First hole band in a continuum model of alternately twisted trilayer WSe₂ at 3°, with a 40 meV bias

Take a moiré period of 6.3 nm and a mass of 0.43 mₑ, rounded so that a wave p = (h, j), in reciprocal vectors 60° apart, costs 118|p|² = 118(h² + hj + j²) meV. Summing over g = (1, 0), (−1, 1), (0, −1), and with illustrative couplings, one valley's holes see −10 Σ cos(g·r + 128°) + 20 in layer 1, −20 Σ cos(g·r − 128°) in layer 2 and −10 Σ cos(g·r + 128°) − 20 in layer 3. Tunnelling out of layer 2 multiplies by −18 Σ exp(iq·r), over q = (−1/3, −1/3), (2/3, −1/3), (−1/3, 2/3). Bloch vector k has p = k + G + K in layers 1 and 3 and k + G − K in layer 2, with K = (1/3, 1/3). G is any reciprocal vector. With bands E₁(k) ≤ E₂(k) ≤ …, bound the first one's width W and the gap Δ = min E₂ − max E₁, and test whether the band is topological.

Bounds not marked as approximate are rounded outwards (lower ones down, upper ones up), scaled squared distances up and margins down. Percentages and bounds on W and Δ come from the printed numbers.

The potential is at least −59.5 and the tunnelling at most 76.4 in norm, so H ≥ 118|p|² − 135.9. Using that on the waves beyond a cutoff, in the Schur complement, gives a lower matrix to set against Ritz's. At Γ and ±K, combine each wave with its turns by 120°, which takes (1, 0) to (−1, 1), and by 240°, weighted by 1, ωᵐ and ω²ᵐ, with ω = exp(2πi/3). H conserves this rotation index m, and the waves with |p|² ≤ 1/3 give these small matrices:

k | m | layer: diagonal entry | size of coupling | lowest level ≤ | with more waves
Γ | 0 | 1: 118/3 + 20 − 10 cos 128° ≈ 65.49; 2: 118/3 − 20 cos 128° ≈ 51.65; 3: 118/3 − 20 − 10 cos 128° ≈ 25.49 | 36, 36 | −6.6 | [−8.5, −8.4]
Γ | 1 | 1: 118/3 + 20 − 10 cos 248° ≈ 63.08; 2: 118/3 − 20 cos 248° ≈ 46.83; 3: 118/3 − 20 − 10 cos 248° ≈ 23.08 | 18, 18 | 11.8 | [6.2, 6.3]
Γ | 2 | 1: 118/3 + 20 − 10 cos 8° ≈ 49.43; 2: 118/3 − 20 cos 8° ≈ 19.53; 3: 118/3 − 20 − 10 cos 8° ≈ 9.43 | 18, 18 | −6.5 | [−7.6, −7.5]
K | 0 | 1: 118/3 + 20 − 10 cos 128° ≈ 65.49; 2: 0; 3: 118/3 − 20 − 10 cos 128° ≈ 25.49 | 18√3, 18√3 | −28.3 | [−30.5, −30.4]
K | 1 | 1: 118/3 + 20 − 10 cos 8° ≈ 49.43; 3: 118/3 − 20 − 10 cos 8° ≈ 9.43 | 0 | 9.5 | [2.9, 3.0]
K | 2 | 1: 118/3 + 20 − 10 cos 248° ≈ 63.08; 3: 118/3 − 20 − 10 cos 248° ≈ 23.08 | 0 | 23.1 | [14.6, 14.7]
−K | 0 | 1: 20; 2: 118/3 − 20 cos 128° ≈ 51.65; 3: −20 | 18√3, 18√3 | −34.2 | [−35.5, −35.4]
−K | 1 | 2: 118/3 − 20 cos 8° ≈ 19.53 | – | 19.6 | [6.0, 6.1]
−K | 2 | 2: 118/3 − 20 cos 248° ≈ 46.83 | – | 46.9 | [28.7, 28.8]

In the whole zone |k| ≤ 1/√3, and one lower matrix serves for all levels below 7 if the omitted waves lie higher:

waves | omitted waves at least | upper − lower for E₁ and E₂ at the corners
36 | 118(√(13/3) − 1/√3)² − 135.9 ≈ 131 | up to about 0.14
63 | 118(√(19/3) − 1/√3)² − 135.9 ≈ 308 | up to about 0.0039

The rotations and a mirror with complex conjugation leave 1/6 of the zone, a triangle with corners Γ = (0, 0), K′ = (2/3, −1/3) and K = (1/3, 1/3) (K′ is equivalent to −K). Cut it into cells, and let μ ≤ E₁ be the lower matrix's least eigenvalue. For any point c, μ − 118|k − c|² is concave in k, so its least value at the corners bounds the whole cell. With rounded entries, four triangles give E₁ ≥ −37.1:

corners | μ there | c | 118 × squared distance to c | least difference
Γ, (1/3, −1/6), (1/6, 1/6) | −8.5, −28.1, −25.0 | (0.28, −0.05) | 7.9, 1.3, 4.2 | −29.4
(1/6, 1/6), (1/3, −1/6), K | −25.0, −28.1, −30.5 | (0.33, 0.1) | 2.4, 8.3, 6.6 | −37.1
(1/3, −1/6), (1/2, 0), K | −28.1, −30.9, −30.5 | (0.33, 0.1) | 8.3, 2.6, 6.6 | −37.1
(1/3, −1/6), K′, (1/2, 0) | −28.1, −35.5, −30.9 | (0.62, −0.24) | 7.9, 0.8, 5.1 | −36.3

From above, freeze each cell's lowest state at its centre. Its energy is convex in k, so the corners prove E₁ ≤ −6.6:

corners | frozen state's energy there
Γ, (1/6, −1/12), (1/6, 1/6) | −6.6, −15.5, −21.6
(1/6, −1/12), (1/3, −1/6), (1/6, 1/6) | −17.8, −25.7, −17.8
(1/6, 1/6), (1/3, −1/6), K | −23.7, −16.3, −25.2
(1/3, −1/6), K′, K | −26.0, −30.2, −10.7

E₂ is bounded from below like E₁, after adding to the lower matrix a large multiple of the projector on the centre's lowest state, which has rank one. Conversely, E₁ ≤ −35.499 at −K, E₁ ≥ −8.406 at Γ and E₂ ≤ −7.593 at Γ, so Δ ≤ 0.813 and W ≥ 27.093. The slack is the distance to that, as a share of it. Now bisect the worst cell repeatedly, each half keeping its parent's bound if that is better. Here the corner values and distances aren't rounded.

triangles, at most | min E₁ ≥ | max E₁ ≤ | min E₂ ≥ | W ≤ | slack | time
4 | −36.7 | −6.6 | −11.7 | 30.1 | 11% | 0.1 s
16 | −35.500 | −8.383 | −7.794 | 27.117 | 0.089% | 0.6 s
64 | −35.500 | −8.383 | −7.594 | 27.117 | 0.089% | 1.4 s

So 27.093 ≤ W ≤ 27.117 and 0.789 ≤ Δ ≤ 0.813 meV. The band is isolated, with Δ/W ≥ 0.029, and has m = 0, 0 and 0 at Γ, K and −K. Up to sign, their sum is the Chern number modulo 3, so that is a multiple of 3, perhaps zero.

As the bias (half of which is added to layer 1, and half taken from the last layer) varies from its 40 meV, these are the lowest state's m and the least margin by which it lies below the next:

bias | Γ | K | −K
0 | 0, by 1.3 | 0, by 46 | 0, by 25
5 | 0, by 1.3 | 0, by 45 | 0, by 25
15 | 0, by 1.3 | 0, by 43 | 0, by 28
40 | 0, by 0.80 | 0, by 33 | 0, by 40
80 | 2, by 1.6 | 0, by 19 | 0, by 56

So bands 1 and 2 touch at Γ between 40 and 80.